At which order in the interaction does each density-matrix bound fail? Formaldehyde oxide (H₂COO), (8e, 7o)

The model geometry is planar Cs, with these bond lengths in Å: C–O1 1.26; O1–O2 1.30; C–H1 1.09; C–H2 1.08. Angles: O2–O1–C 121°, H1–C–O1 119°, H2–C–O1 116°. Dihedral: H1–C–O1–O2 0°. H is the Coulomb Hamiltonian of 8 electrons in the 7 active orbitals of a ¹A′ CASSCF/cc-pVDZ solution, with 8 inner orbitals (8 a′) kept full. The orbitals listed are the canonical Hartree–Fock orbitals of this H. This finite model is defined by its integrals in double precision, and its lower bounds say nothing about the continuum.

Orbitals (Cs labels; main atomic weights):
1 (a′): σ(C–O1); O1 2p 59%, C 2p 24%
2 (a′): σ(O1–O2); O1 2p 52%, O2 2p 38%
3 (a″): π(C–O1, O1–O2); O1 2p 66%, O2 2p 17%
4 (a″): mixed π; O2 2p 70%, C 2p 26%
5 (a″): π*(C–O1, O1–O2); C 2p 57%, O1 2p 30%
6 (a′): σ*(O1–O2); O2 2p 54%, O1 2p 21%
7 (a′): σ*(C–O1); C 2p 33%, O1 2p 26%, C 2s 20%

The determinant Φ with occupations |2222000⟩ lies at −188.5563 hartree. E is H's lowest singlet eigenvalue, in millihartree (mEh) from there, and −E will be called the correlation energy. Now let F be Φ's Fock operator and H(λ) = F + λ(H − F), with integrals again in double precision. E(λ) is its lowest singlet eigenvalue minus ⟨Φ|H(λ)|Φ⟩. How do the lower bounds on E(λ)/λ² depend on λ?

Energy bounds are rounded outwards (lower ones down, upper ones up). The gaps and percentages that follow come from the printed numbers.

⟨H⟩ is linear in the one- and two-electron density matrices (the moments), so its minimum under conditions that every state obeys is a lower bound, here certified in interval arithmetic. The minimizing moments are called the optimum. With annihilators a, occupations n = a†a and their total N, ⟨B†B⟩ ≥ 0 for any linear combination B of monomials aa (D), a†a† (Q) or a†a (G). For aaa (T1) or a†aa (T2), the three-electron terms cancel in ⟨B†B + BB†⟩ ≥ 0. The moments are spin-invariant, and obey the sum rules ⟨X(N − 8)⟩ = ⟨XS_z⟩ = 0 for X = 1 or a†a.

The orbital energies are −987, −764, −676, −364, 127, 593, 864 mEh. As λ → 0, E/λ² tends to the MP2 energy. In it, moving electrons i,j → a,b gives −c(x² + y² − xy)/Δ, with the repulsion integrals x = (i,a|j,b) and y = (i,b|j,a), the rise Δ in orbital energies, and c = 1, 2 or 4 orderings of the indices. The largest terms are:
2,2 → 6,6: (2,6|2,6) = 201, so −201²/2714 = −14.9
1,3 → 5,7: (1,5|3,7) = 16 and (1,7|3,5) = 104, so −4×(16² + 104² − 16×104)/2654 = −14.2
2,3 → 5,6: (2,5|3,6) = −13 and (2,6|3,5) = −93, so −4×(13² + 93² − 13×93)/2160 = −14.1
4,4 → 5,5: (4,5|4,5) = 117, so −117²/982 = −13.9
3,3 → 5,5: (3,5|3,5) = 128, so −128²/1606 = −10.2
1,1 → 7,7: (1,7|1,7) = 169, so −169²/3702 = −7.7
2,4 → 5,6: (2,5|4,6) = −1 and (2,6|4,5) = −56, so −4×(1² + 56² − 1×56)/1848 = −6.7
From unrounded integrals, all terms add up to −116.07 (uncertified).

Bounds on E/λ², from above by the numerically exact full-CI state Ψ, with each gap as a share of that correlation energy. Pauli caps each spin orbital at one electron, and – was not solved.
λ | weight of Φ | upper | D+Pauli | DQ | DG | DQG | DQG+T1 | DQG+T1+T2
1/32 | 0.99994 | −116.518 | −79301 (67959%) | −474 (307%) | −125.20 (7.5%) | −120.80 (3.7%) | −117.249 (0.63%) | –
1/16 | 0.99977 | −116.984 | −40439 (34468%) | −477 (308%) | −125.90 (7.6%) | −121.34 (3.7%) | −117.720 (0.63%) | –
1/8 | 0.9991 | −117.9774 | −21010 (17708%) | −483 (309%) | −127.43 (8.0%) | −122.49 (3.8%) | −118.740 (0.65%) | −117.9797 (0.0019%)
1/4 | 0.9961 | −120.2242 | −11247 (9255%) | −498 (314%) | −131.00 (9.0%) | −125.16 (4.1%) | −121.123 (0.75%) | −120.2390 (0.012%)
1/2 | 0.9816 | −125.9793 | −6265 (4873%) | −538 (327%) | −140.45 (11%) | −132.25 (5.0%) | −127.521 (1.2%) | −126.0886 (0.087%)
1 | 0.870 | −146.020 | −3642 (2394%) | −676 (363%) | −173.9 (19%) | −158.25 (8.4%) | −151.06 (3.5%) | −147.149 (0.77%)
2 | 0.123 | −233.29 | −2289 (881%) | −985 (322%) | −297.7 (28%) | −266.9 (14%) | −255.8 (9.6%) | −247.05 (5.9%)
−1/2 | 0.9866 | −111.2202 | −9971 (8865%) | −455 (309%) | −120.05 (7.9%) | −116.06 (4.4%) | −112.674 (1.3%) | −111.2758 (0.050%)
−1 | 0.942 | −110.008 | −5764 (5140%) | −502 (356%) | −123.13 (12%) | −117.83 (7.1%) | −113.62 (3.3%) | −110.375 (0.33%)
seconds at λ = 1 | – | – | 0.04 | 0.05 | 0.09 | 0.1 | 0.2 | 1.7

If a gap in E goes as λᵖ, then doubling λ multiplies the gap in E/λ² by 2ᵖ⁻².
conditions | λ | p
D+Pauli | 1/32 to 1/16 | 2 + log₂(40322.016/79184.482) = 1.0
DQ | 1/32 to 1/16 | 2 + log₂(360.016/357.482) = 2.0
DG | 1/32 to 1/16 | 2 + log₂(8.916/8.682) = 2.0
DQG | 1/32 to 1/16 | 2 + log₂(4.356/4.282) = 2.0
DQG+T1 | 1/32 to 1/16 | 2 + log₂(0.736/0.731) = 2.0
DQG+T1+T2 | 1/8 to 1/4 | 2 + log₂(0.0148/0.0023) = 4.7
To judge by these couplings: D+Pauli fails already at first order; DQ, DG, DQG and DQG+T1 get the second-order (MP2) term wrong; DQG+T1+T2 has an error that falls much faster than λ².

An eigenvalue is the least value of a condition's mean square over B with coefficients of norm 1. These are uncertified, like the moments below (– if above −10⁻⁵).
λ | 1/8 | 1/4 | 1/2 | 1 | 2 | −1/2 | −1
G at the DQ optimum | −0.018 | −0.073 | −0.28 | −0.85 | −2.0 | −0.19 | −0.57
T1 at the DQG optimum | −0.00004 | −0.00019 | −0.0010 | −0.0065 | −0.085 | −0.00062 | −0.0028
T2 at the DQG optimum | −0.00009 | −0.00038 | −0.0016 | −0.013 | −0.097 | −0.0011 | −0.0060

At λ = 1/4, the DQ optimum violates G, for example on orbitals 1 [σ(C–O1)], 2 [σ(O1–O2)], 6 [σ*(O1–O2)] and 7 [σ*(C–O1)]. Take B₁ = a†₆↑a₂↑, B₂ = a†₂↓a₆↓ and B₃ = a†₁↑a₇↑.
rounded mean of | Ψ | DQ
B₁†B₁ = n₂↑(1−n₆↑) = n₂↑ − n₂↑n₆↑ | 0.9989 | 0.9959
B₂†B₂ = (1−n₂↓)n₆↓ = n₆↓ − n₂↓n₆↓ | 0.0008 | 0.0041
B₃†B₃ = (1−n₁↑)n₇↑ = n₇↑ − n₁↑n₇↑ | 0.0005 | 0.0041
B₁†B₂ = a†₂↑a₆↑a†₂↓a₆↓ = a†₂↑a†₂↓a₆↓a₆↑ | −0.0195 | −0.0631
B₁†B₃ = a†₂↑a₆↑a†₁↑a₇↑ = −a†₁↑a†₂↑a₇↑a₆↑ | 0.0054 | 0.0636
B₂†B₃ = a†₆↓a₂↓a†₁↑a₇↑ = −a†₁↑a†₆↓a₇↑a₂↓ | −0.0002 | 0.0000
For B = B₁ + 6B₂ − 6B₃, the last column gives ⟨B†B⟩ = 0.9959 + 36×0.0041 + 36×0.0041 − 12×0.0631 − 12×0.0636 − 72×0.0000 = −0.2293, against 0.7613 in Ψ.

At λ = 1/4, the DQG optimum violates T1, for example on orbitals 1 [σ(C–O1)], 2 [σ(O1–O2)] and 6 [σ*(O1–O2)]. For B = a₆↑a₂↑a₁↑ (braces are anticommutators), {B†, B} = n₁↑n₂↑n₆↑ + (1−n₁↑)(1−n₂↑)(1−n₆↑) = 1 − n₁↑ − n₂↑ − n₆↑ + n₁↑n₂↑ + n₁↑n₆↑ + n₂↑n₆↑ has the mean 0.00003 in Ψ, but −0.00007 in that optimum.

At λ = 1/4, the DQG optimum violates T2, for example on orbitals 1 [σ(C–O1)], 2 [σ(O1–O2)], 3 [π(C–O1, O1–O2)], 5 [π*(C–O1, O1–O2)] and 6 [σ*(O1–O2)]. Take B₁ = a†₃↑a₂↑a₁↑ and B₂ = a†₅↑a₆↑a₂↑.
rounded mean of | Ψ | DQG
{B₁†, B₁} = n₁↑n₂↑(1−n₃↑) + (1−n₁↑)(1−n₂↑)n₃↑ = n₃↑ + n₁↑n₂↑ − n₁↑n₃↑ − n₂↑n₃↑ | 0.00081 | 0.00088
{B₂†, B₂} = n₂↑(1−n₅↑)n₆↑ + (1−n₂↑)n₅↑(1−n₆↑) | 0.00016 | 0.00003
{B₁†, B₂} = −[n₂↑ + (1−n₂↑)]a†₁↑a†₅↑a₆↑a₃↑ = −a†₁↑a†₅↑a₆↑a₃↑ | 0.00027 | 0.00029
In the last column the cross term's size exceeds the Cauchy–Schwarz limit √(0.00088×0.00003) = 0.00016. For B = B₁ − 3B₂, ⟨B†B + BB†⟩ = 0.00088 + 9×0.00003 − 6×0.00029 = −0.00059, against 0.00063 in Ψ.

At λ = 2, the DQ optimum violates G, for example on orbitals 2 [σ(O1–O2)], 5 [π*(C–O1, O1–O2)] and 6 [σ*(O1–O2)]. Take B₁ = a†₅↑a₆↓ and B₂ = a†₅↑a₂↓.
rounded mean of | Ψ | DQ
B₁†B₁ = (1−n₅↑)n₆↓ = n₆↓ − n₅↑n₆↓ | 0.048 | 0.048
B₂†B₂ = n₂↓(1−n₅↑) = n₂↓ − n₂↓n₅↑ | 0.274 | −0.112
B₁†B₂ = (1 − n₅↑)a†₆↓a₂↓ | 0.048 | 0.354
The last column's −0.112 for B₂ is already impossible, and the cross term makes it worse. For B = B₁ − B₂, ⟨B†B⟩ = 0.048 − 0.112 − 2×0.354 = −0.772, against 0.226 in Ψ.

At λ = −1, the DG optimum violates Q, for example on orbitals 2 [σ(O1–O2)], 6 [σ*(O1–O2)] and 7 [σ*(C–O1)]. Take B₁ = a†₇↑a†₇↓, B₂ = a†₆↑a†₆↓ and B₃ = a†₂↑a†₂↓.
rounded mean of | Ψ | DG
B₁†B₁ = (1−n₇↑)(1−n₇↓) = 1 − n₇↑ − n₇↓ + n₇↑n₇↓ | 0.985 | 0.979
B₂†B₂ = (1−n₆↑)(1−n₆↓) = 1 − n₆↑ − n₆↓ + n₆↑n₆↓ | 0.979 | 0.976
B₃†B₃ = (1−n₂↑)(1−n₂↓) = 1 − n₂↑ − n₂↓ + n₂↑n₂↓ | 0.005 | 0.004
B₁†B₂ = a₇↓a₇↑a†₆↑a†₆↓ = a†₆↑a†₆↓a₇↓a₇↑ | 0.001 | 0.006
B₁†B₃ = a₇↓a₇↑a†₂↑a†₂↓ = a†₂↑a†₂↓a₇↓a₇↑ | 0.015 | 0.053
B₂†B₃ = a₆↓a₆↑a†₂↑a†₂↓ = a†₂↑a†₂↓a₆↓a₆↑ | 0.062 | 0.071
For B = B₁ + B₂ − 12B₃, the last column gives ⟨B†B⟩ = 0.979 + 0.976 + 144×0.004 + 2×0.006 − 24×0.053 − 24×0.071 = −0.433, against 0.838 in Ψ.

The DQ gap is 19 times the DG gap with repulsion (λ = 1), and 30 times it with attraction (λ = −1).